Weighted cluster bounds for the Kondo lattice model on the face-centred cubic lattice at n = 1

Spin-½ electrons move on an infinite three-dimensional lattice. Each site i also has a localized spin ½, labelled i′. The bond vectors, in the lattice basis, are (1,0,0), (0,1,0), (0,0,1), (1,0,−1), (1,−1,0), (0,1,−1). Each site has twelve bonds.

  H = −Σ_bonds t T_ij + Σ_sites J_K S_i·S_i′,

with T_ij = Σ_σ (c†_iσ c_jσ + h.c.), n_i = n_i↑ + n_i↓ and S_i the spin at i. Here t = 1 and J_K = 1.5. There is n = 1 electron per site, and e is the ground-state energy per site. How well do clusters of 2 to 6 sites, and stars, bound e from below?

Bounds are rounded outwards (lower ones down, upper ones up), and levels are rounded down unless marked “about”. Unless stated otherwise, gaps and percentages come from the printed numbers.

Single bonds. Sharing each site's terms equally among its bonds writes H as a sum of two-site operators h.
  6 per cell: h = −T_12 + 0.125(S_1·S_1′ + S_2·S_2′). With N = 0 to 4 electrons the lowest levels are 0, −1/32 − 0.0625√273 ≥ −1.0640, −2.0032, −1/32 − 0.0625√273 ≥ −1.0640 and 0.
A bond holds N = 2 on average, and that level lies on the levels' lower convex hull, so e ≥ 6 × [−2.0032] = −12.0192.

Stars. Give each site its own terms and half of each of its bonds. Its neighbours then enter through a single orbital 2, with hopping ½√(Σt²).
  Σt² = 12 × 1², so h = −√3 T_12 + 1.5 S_1·S_1′, with lowest levels 0, −0.5625 − 0.0625√849 ≥ −2.3837, −3.5406, −0.5625 − 0.0625√849 ≥ −2.3837 and 0 for N = 0 to 4.
So e ≥ −3.5406.

Upper bounds come from trial states. Uncorrelated sites, filled at random so as to minimize just the on-site terms, have energy −1.125. A Fermi sea among frozen local spins (hardly any net spin) gives e ≤ −2.6392. Separate rods holding 5/12 of the bonds, in matrix-product states of bond dimension 50, give e ≤ −1.9296. A gap is the distance from a lower bound to −2.6392, relative to the energy −1.125 + 2.6392 = 1.5142 gained over the uncorrelated sites.

Anderson's clusters. Averaging a ground state over the lattice's symmetries keeps its energy and gives equivalent terms equal means. So if a cluster operator h has the same total coefficient, for each type of term, as one cell of H − μ Σ n_i, then e − μ = ⟨h⟩, which is at least the lowest level λ of h over all sectors of particle number and Sᶻ. Each bound has its own best μ, and a cluster's means refer to a mixture of the lowest states of h with the right density. The table gives the lower bound on e when each total is shared equally, and when the shares are optimized. Sites are named by position, so 100 is the site at (1,0,0).
row | sites | shape | bonds | largest sector | equal weights | optimized | gap | seconds
(a) | 000 001 010 | triangle | 3 | 56 | −6.4007 | −6.4007 | 248% | <0.1
(b) | 000 001 010 100 | complete graph | 6 | 346 | −4.5884 | −4.5884 | 129% | 0.1
(c) | 010 011 100 101 110 | four triangles | 8 | 2252 | −5.0482 | −4.7760 | 141% | 2
(d) | 001 002 010 011 101 | five triangles | 8 | 2252 | −4.9778 | −4.4876 | 122% | 2
(e) | 001 010 011 100 101 110 | eight triangles | 12 | 15184 | −4.3087 | −4.3087 | 110% | 10
(f) | 011 012 021 101 110 111 | eight triangles | 11 | 15184 | −4.4948 | −4.3089 | 110% | 28
With equal weights (c) and (d) each lose to some smaller cluster. No row reaches the star bound.

Number the sites as listed, from 1. Row (c) has bonds 12 13 15 24 25 34 35 45. Its optimized weights, at μ = 1.17, round to
  h = −3.03(T_12 + T_13 + T_24 + T_34)/4 − 2.97(T_15 + T_25 + T_35 + T_45)/4 + 0.78(S_1·S_1′ + S_2·S_2′ + S_3·S_3′ + S_4·S_4′)/4 + 0.72 S_5·S_5′ − 0.39(n_1 + n_2 + n_3 + n_4)/4 − 0.78 n_5.
With 0, 1, 2, … electrons the lowest levels are about 0.00, −2.96, −5.50, −5.71, −5.909, −5.946, −5.944, −5.898, −5.19, −3.84, −2.34. The proved minimum gives e ≥ −5.9460 + 1.17 = −4.7760.

Row (d) has bonds 12 13 14 15 24 25 34 45. In its certificate, at μ = 3.11, h is the sum over rows of the coefficient times the average of the operators.
operators | equal share | mean at equal shares (uncertified) | optimized coefficient, rounded
T_ij, total −6:
  T_12, T_15, T_24, T_45 | 1/2 | 0.64 | −3.79
  T_13, T_34 | 1/4 | 1.03 | −0.36
  T_14 | 1/8 | 0.45 | −0.99
  T_25 | 1/8 | 1.21 | −0.86
S_i·S_i′, total 1.5:
  S_1·S_1′, S_4·S_4′ | 2/5 | −0.25 | 0.87
  S_2·S_2′, S_5·S_5′ | 2/5 | −0.16 | 0.62
  S_3·S_3′ | 1/5 | −0.07 | 0.01
n_i, total −3.11:
  n_1, n_4 | 2/5 | 0.91 | −1.63
  n_2, n_5 | 2/5 | 0.90 | −1.49
  n_3 | 1/5 | 1.37 | 0.01
The levels are about 0.00, −3.76, −7.24, −7.43, −7.596, −7.600, −7.594, −7.47, −7.19, −6.73, −6.22. The proved minimum gives e ≥ −7.5999 + 3.11 = −4.4899. A separate certificate, not shown, has less rounded coefficients, and its own minimum over all particle numbers gives −4.4876. Equal weights let ⟨T_25⟩ exceed ⟨T_14⟩ by 0.76, and the optimum brings both to about 0.66.

Reweighting (d) gains 0.4902, or 21% of its gap at equal weights. By the unrounded bounds of separate runs, reweighting only n_i gives 24% of that gain, only T_ij gives 21% and only S_i·S_i′ gives 11%. Reweighting all but n_i gives 33%, all but T_ij gives 35% and all but S_i·S_i′ gives 93%.

The gap 1.8484 of (d) splits among the terms of H by the difference of their uncertified means:
term | coefficient per site | mean in the bound | in the best trial state | part of the gap
T_ij | −6 | 0.6620 | 0.4312 | 1.3848
S_i·S_i′ | 1.5 | −0.3436 | −0.0345 | 0.4637
These approximate parts add up to 1.8485.

Result: −3.5406 ≤ e ≤ −2.6392, a gap of 60%. The lower bound comes from the stars, as worked above.